The monomer–dimer gas on a three-dimensional net with coordination 7

The infinite net has sites A and B in each cell (r₁,r₂,r₃). The bonds are A–A(0,0,1), A–B, A–B(1,0,0), A–B(0,−1,0), A–B(0,0,−1), A–B(1,0,−1), B–B(0,0,1) and their translates, where a bare letter means cell 0. Dimers cover bonds, no two sharing a site, with activity z = 1/2. Bound the pressure p = lim (ln Z)/N per site.

Bounds are rounded outwards (lower ones down, upper ones up). Gaps and percentages come from the printed numbers.

By Heilmann–Lieb the matching polynomial's roots are real, with squares x ≤ 4(7 − 1) = 24. So p is the mean of g(x) = ½ ln(1 + (1/2)x), whose derivatives alternate in sign. By Godsil, ⟨xᵏ⟩ counts closed walks of length 2k on the tree of self-avoiding paths.

From any site, the paths of 1, 2, … steps number 7, 42, 240, 1352, 7568, and the closed walks of 2, 4, … steps 7, 7² + 7×6 = 91, 7³ + 2×7×42 + 7×6² + 240 = 1423, then 24351 and 439667.
With four rings of 3 bonds per cell, the mean first departs from that on the tree of all non-reversing paths at k = 3: 1435 − 6×4/2 = 1423.

For k = 0, 1, …, the moments mₖ = ⟨xᵏ⟩ begin 1, 7, 91, 1423, 24351, 439667, 8226709, 157907043. The means of (24 − x)xᵏ begin 17, 77, 761, 9801, 144757, 2325299.

A Gauss, Radau or Lobatto rule replaces the spectrum by a few weighted nodes with the same moments up to order K, fixing none, one or both ends of x's range as nodes. The others are the roots of a polynomial that is orthogonal under the weight which vanishes at those ends. The rule integrates a Hermite interpolant of g, whose remainder has one sign, so rules with a node at 0 give lower bounds and the others upper bounds.
K = 1: Lobatto gives (17/24) g(0) + (7/24) g(24), so p ≥ 0.374.
   Gauss gives g(7), so p ≤ 0.753.
K = 2: Radau gives (6/13) g(0) + (7/13) g(13), so p ≥ 0.542.
   Radau gives (289/331) g(77/17) + (42/331) g(24) ≈ 0.517 + 0.163, so p ≤ 0.680.
K = 3: Lobatto gives (292/761) g(0) + 0.5519 g(761/77) + (70/1087) g(24) ≈ 0 + 0.4917 + 0.0826, so p ≥ 0.574.
   Gauss, from the roots of 7x² − 131x + 280, gives 0.6709 g(2.461) + 0.3291 g(16.25) ≈ 0.269 + 0.364, so p ≤ 0.633.
K = 4: Radau, from the roots of 420x² − 10241x + 47753, gives 0.2992 g(0) + 0.48105 g(6.281) + 0.21978 g(18.10) ≈ 0 + 0.3417 + 0.2536, so p ≥ 0.595.
   Radau, from the roots of 1752x² − 27005x + 43889, gives 0.5917 g(1.846) + 0.3730 g(13.57) + 0.03528 g(24) ≈ 0.1935 + 0.3827 + 0.0452, so p ≤ 0.622.
K = 5: Lobatto, from the roots of 43889x² − 921932x + 3525119, gives 0.2640 g(0) + 0.4494 g(5.026) + 0.2664 g(15.98) + 0.02018 g(24) ≈ 0 + 0.2823 + 0.2925 + 0.0259, so p ≥ 0.600.
   Gauss, from the roots of 7143x³ − 214596x² + 1568683x − 1617034, gives 0.4890 g(1.229) + 0.35503 g(9.574) + 0.15593 g(19.24) ≈ 0.117 + 0.312 + 0.184, so p ≤ 0.613.

Gaps are relative to the last row's midpoint, p ≈ 0.607, and K = 9 is skipped.
K | p ≥ | p ≤ | gap/p
6 | 0.6047 | 0.6107 | 0.99%
7 | 0.6058 | 0.6088 | 0.49%
8 | 0.6067 | 0.6083 | 0.26%
10 | 0.60728 | 0.60765 | 0.061%
These rules and 10 exact moments took 2 s. The Mayer series begins 7/4 − 91/16 + 1423/48 − 24351/128 ≈ −164.5, with growing terms. At K = 8, knowing only x ≤ 48 gives p ≤ 0.6086, and having no ceiling p ≤ 0.6088, which multiply the gap by 1.2 and 1.3.

The covered share of the sites is ρ = ⟨zx/(1 + zx)⟩. Its derivatives in x alternate too, and the rules without the top node are Padé approximants. These are the first few.
ρ ≤ 7z/(1 + 7z) ≤ 0.7778
ρ ≥ 7z/(1 + 13z) ≥ 0.4666
ρ ≤ (49z + 280z²)/(7 + 131z + 280z²) ≤ 0.6632
ρ ≥ (2940z + 33467z²)/(420 + 10241z + 47753z²) ≥ 0.5627
ρ ≤ (50001z + 852159z² + 1617034z³)/(7143 + 214596z + 1568683z² + 1617034z³) ≤ 0.6211
K = 10 gives 0.5998 ≤ ρ ≤ 0.6023. The Bethe approximation, which ignores rings, gives p ≈ 0.6089, and that lies 0.21% of p above the upper bound. As z → ∞, the upper rule for ½⟨ln x⟩ puts the entropy of close-packed dimers at most 0.6071 per site, where the Brègman–Kahn–Lovász bound ln(7!)/14 is 0.6090.